Torsional levels of 5-phenyl-1H-tetrazole

Let φ be the N(also bonded to H and N)–C–C–C dihedral angle of 5-phenyl-1H-tetrazole (SMILES c1ccc(-c2nnn[nH]2)cc1). In cm⁻¹, on 2π-periodic functions,

H = −F d²/dφ² + V, F = 0.538, V = 347 − 471 cos 2φ + 136 cos 4φ + 19 cos 6φ.

V was fitted to MP2/def2-TZVP energies along a relaxed scan (rms error 3 cm⁻¹), and F to the inverse reduced moment of inertia; the rounded numbers define H. Let E₀ < E₁ < … be the levels whose states are even in φ and have period π. Bound the ground level E₀ and the spacings above it, and find what they prove about the shape of 5-phenyl-1H-tetrazole. All claims are about this model, not about experiment.

Bounds, including derived ones, the tabulated min U and any figure marked "at least" or "at most", are rounded outwards (lower ones down, upper ones up). Percentages come from the printed numbers.

Between 0° and 90°, V peaks at 0° (31.0) and 90° (935.0). The well at 21° has V = 0.02 and V″ = 1592.1, so its harmonic quantum is √(2·0.538·1592.1) = 41.39 and its harmonic ground level 20.72.

For any S(φ), Barta's inequality with exp S gives E₀ ≥ min U, where U = V − 0.538(S″ + S′²). A cosine series S makes U a polynomial in cos 2φ, whose minimum is checked by Sturm's theorem.

S = 10.2 cos 2φ − 3 cos 4φ gives U ≈ 196.32 − 317.35 cos 2φ + 222.12 cos 4φ − 112.70 cos 6φ + 38.74 cos 8φ, with the minima 11.62 at 19° and 12.27 at 47°.

S = −0.015 cos 2φ + 2.029 cos 4φ − 1.358 cos 6φ gives a U with the minima 15.10 at 15° and 15.12 at 28°.

S = 10.923 cos 2φ − 4.159 cos 4φ + 0.839 cos 6φ − 0.4 cos 8φ gives a U with the minima 15.55 at 14°, 15.55 at 28° and 15.96 at 66°.

cosines in S | best min U found | distance to the upper bound 16.839918, relative to the zero-point energy 16.8 | time
1 | 0.6 | 97% | 90 ms
2 | 11.6 | 31% | 100 ms
3 | 15.1 | 10% | 100 ms
4 | 15.5 | 8.0% | 200 ms
6 | 16.46 | 2.3% | 300 ms
8 | 16.69 | 0.89% | 500 ms
12 | 16.821 | 0.11% | 1.3 s

Excited levels need another argument. Keep cos mφ for even m ≤ M. Within the omitted waves H ≥ 0.538m², and only the first 3 of them couple back, so a finite matrix bounds every level from below. That floor passes E₁ only from m ≈ √(44.39/0.538) = 9.1. The upper ends are Ritz values, and the results after this table use M = 36. Rows that would repeat the one above are left out.

M | E₀ | E₁ | time
6 | [−107, 22] | [16, 101] | 4 ms
12 | [−39, 17] | [16, 46] | 5 ms
18 | [16.8325, 16.8417] | [44.335, 44.409] | 5 ms
24 | [16.839888, 16.839934] | [44.388008, 44.388105] | 8 ms
30 | [16.839917, 16.839918] | [44.388026, 44.388027] | 10 ms

In this table Barta's bound with 4 cosines is passed at M = 18. The lowest harmonic level, 20.72, is too high by at least 3.8.

With E₁ in [44.388026, 44.388027], the spacing E₁ − E₀ is 27.548 to 27.549. The same truncation works in the other sectors, where the bounds are subtracted before rounding. Among sin mφ with even m, the lowest level is 3.3397 to 3.3398 above E₀. Among cos mφ with odd m, the lowest level is at most 9×10⁻¹⁰ above E₀. Among sin mφ with odd m, the lowest level is 3.3397 to 3.3398 above E₀. E₀ is about 14.2 below the lowest peak, at 0°.

Gaps and ratios use the printed bounds unless stated. Intermediate decimals and uncertified values are each rounded from full precision.